Weighted Anderson clusters for the spin-(½, 3/2) Heisenberg ladder with staggered dimerization

Each cell n ∈ ℤ has spins aₙ and bₙ of lengths ½ and 3/2 (ħ = 1), and

H = Σₙ [bₙ·aₙ₊₁ + 0.75 aₙ·bₙ₊₁ + 2 aₙ·bₙ].

Bound the ground-state energy per cell, e, by sharing each coupling among its copies in a finite cluster, equally and then optimally.

Gaps and percentage ranges come from the printed, rounded bounds, and the ranges are rounded outwards (lower ends down, upper ends up).

If the translates of K add up to H, then e is at least K's lowest level. All bounds are verified and rounded outwards. On the consecutive sites a₁, b₁, a₂, b₂ (written a₁…b₂), equal shares give

K = b₁·a₂ + (3/4) a₁·b₂ + a₁·b₁ + a₂·b₂.

For total spin 2, with a₁ + b₁ and a₁ + b₁ + a₂ of lengths (1, ½), (1, 3/2), (2, 3/2) or (2, 5/2), the matrix is [[−47/16, 19/16, −3√15/16, 0], [19/16, −25/32, 23√15/160, −9√35/80], [−3√15/16, 23√15/160, −63/160, 13√21/80], [0, −9√35/80, 13√21/80, 29/80]]. The sectors of K begin at −(15 + 4√15)/16 ≈ −1.906 for total spin 0 (2 multiplets), −2.833 for 1 (4), −3.759 for 2 (4), −0.989 for 3 (3) and 2.8125 for 4 (1). So e ≥ −3.759.

On b₁…b₃, equal shares give

K = (1/2) (b₁·a₂ + b₂·a₃) + (3/4) a₂·b₃ + a₂·b₂ + a₃·b₃.

The lowest sectors of K begin at −2.929 for total spin ½ (8 multiplets), −3.102 for 3/2 (13), −3.343 for 5/2 (12) and −3.622005 for 7/2 (8). So e ≥ −3.623.

The lowest multiplet has ⟨b₁·a₂⟩ = −0.768 and ⟨b₂·a₃⟩ = −0.813; ⟨a₂·b₂⟩ = −1.03 and ⟨a₃·b₃⟩ = −1.14. To first order, moving part of a positive coupling to a copy with a higher mean raises the level. Optimizing and rounding gives

K = b₁·a₂ + 0.75 a₂·b₃ + 1.9 a₂·b₂ + 0.1 a₃·b₃.

The lowest sectors of K begin at −2.801 for total spin 3/2, −3.169 for 5/2, −3.561 for 7/2 and −3.383 for 9/2. So e ≥ −3.561.

Matrix-product states of bond dimension χ give e ≤ −3.446 (χ = 2), −3.524 (χ = 4) and −3.525 (χ = 8 to 48). For 7 of the 11 clusters tried, picked by their results, the table has the lower bound with equal shares, that level's total spin, and the bound with optimized shares. A gap is the distance to −3.525 as a fraction of |e| ≈ 3.525.

cluster | spins | states | equal shares | total spin | gap | optimized | gap | time
a₁…b₂ | 4 | 64 | −3.759 | 2 | 6.6% | −3.755 | 6.5% | 0.01 s
b₁…b₃ | 5 | 256 | −3.623 | 7/2 | 2.8% | −3.561 | 1.0% | 0.05 s
a₁…b₃ | 6 | 512 | −3.638 | 3 | 3.2% | −3.553 | 0.79% | 0.08 s
b₁…b₄ | 7 | 2048 | −3.580 | 9/2 | 1.6% | −3.546 | 0.60% | 0.2 s
a₁…b₄ | 8 | 4096 | −3.602 | 4 | 2.2% | −3.542 | 0.48% | 0.9 s
a₁…a₅ | 9 | 8192 | −3.677 | 7/2 | 4.3% | −3.542 | 0.48% | 1 s
b₁…b₅ | 9 | 16384 | −3.564 | 11/2 | 1.1% | −3.538 | 0.37% | 5 s

So −3.538 ≤ e ≤ −3.525. The lower bound comes from the row b₁…b₅, whose shares are listed below. Optimized, b₁…b₃ already beats the −3.564 of nine spins with equal shares. The cluster a₁…a₅, which cuts b₀·a₁, a₀·b₁ on the left and a₄·b₅, a₅·b₆, a₅·b₅ on the right, leaves an optimized gap of 0.017, which is 1.3 times the 0.013 of b₁…b₅, which cuts a₀·b₁, a₁·b₂, a₁·b₁ on the left and b₅·a₆, a₅·b₆ on the right. On b₁…b₄ optimizing gains 0.034. With the rest kept equal, reweighting bₙ·aₙ₊₁ alone recovers 0.2% of the unrounded gain; aₙ·bₙ₊₁ alone, 0.2%; aₙ·bₙ alone, 32% (separate gains need not add up).

On b₁…b₅, the rounded shares below, listed from left to right, prove e ≥ −3.538. At the optimum, some state of the lowest level gives all copies of a term one mean. The means are uncertified.

term | copies' means at equal shares | new shares | common mean at the optimum | trial state
bₙ·aₙ₊₁ | −0.80, −0.80, −0.78, −0.78 | 0.14, 0.51, 0.33, 0.02 | −0.796 | −0.786
aₙ·bₙ₊₁ | −0.78, −0.78, −0.80 | 0.11, 0.39, 0.25 | −0.742 | −0.730
aₙ·bₙ | −1.08, −1.07, −1.07, −1.15 | 0.31, 1, 0.64, 0.05 | −1.093 | −1.096

The classical energy is −2.8125, so fluctuations deepen it by 25.3 to 25.8%. Linear spin-wave theory gives −3.4868, above [−3.538, −3.525].

With coupling J on aₙ·bₙ, the cluster b₁…b₃ has these rounded best shares. The upper bounds use χ ≤ 16.

J | equal-share bound | shares of bₙ·aₙ₊₁ | aₙ·bₙ | e ≥ | e ≤
0.5 | −2.183 | 1, 0 | 0.5, 0 | −2.094 | −2.057
1 | −2.606 | 1, 0 | 1, 0 | −2.530 | −2.493
3 | −4.743 | 1, 0 | 2.75, 0.25 | −4.696 | −4.657
4 | −5.912 | 1, 0 | 3.75, 0.25 | −5.875 | −5.834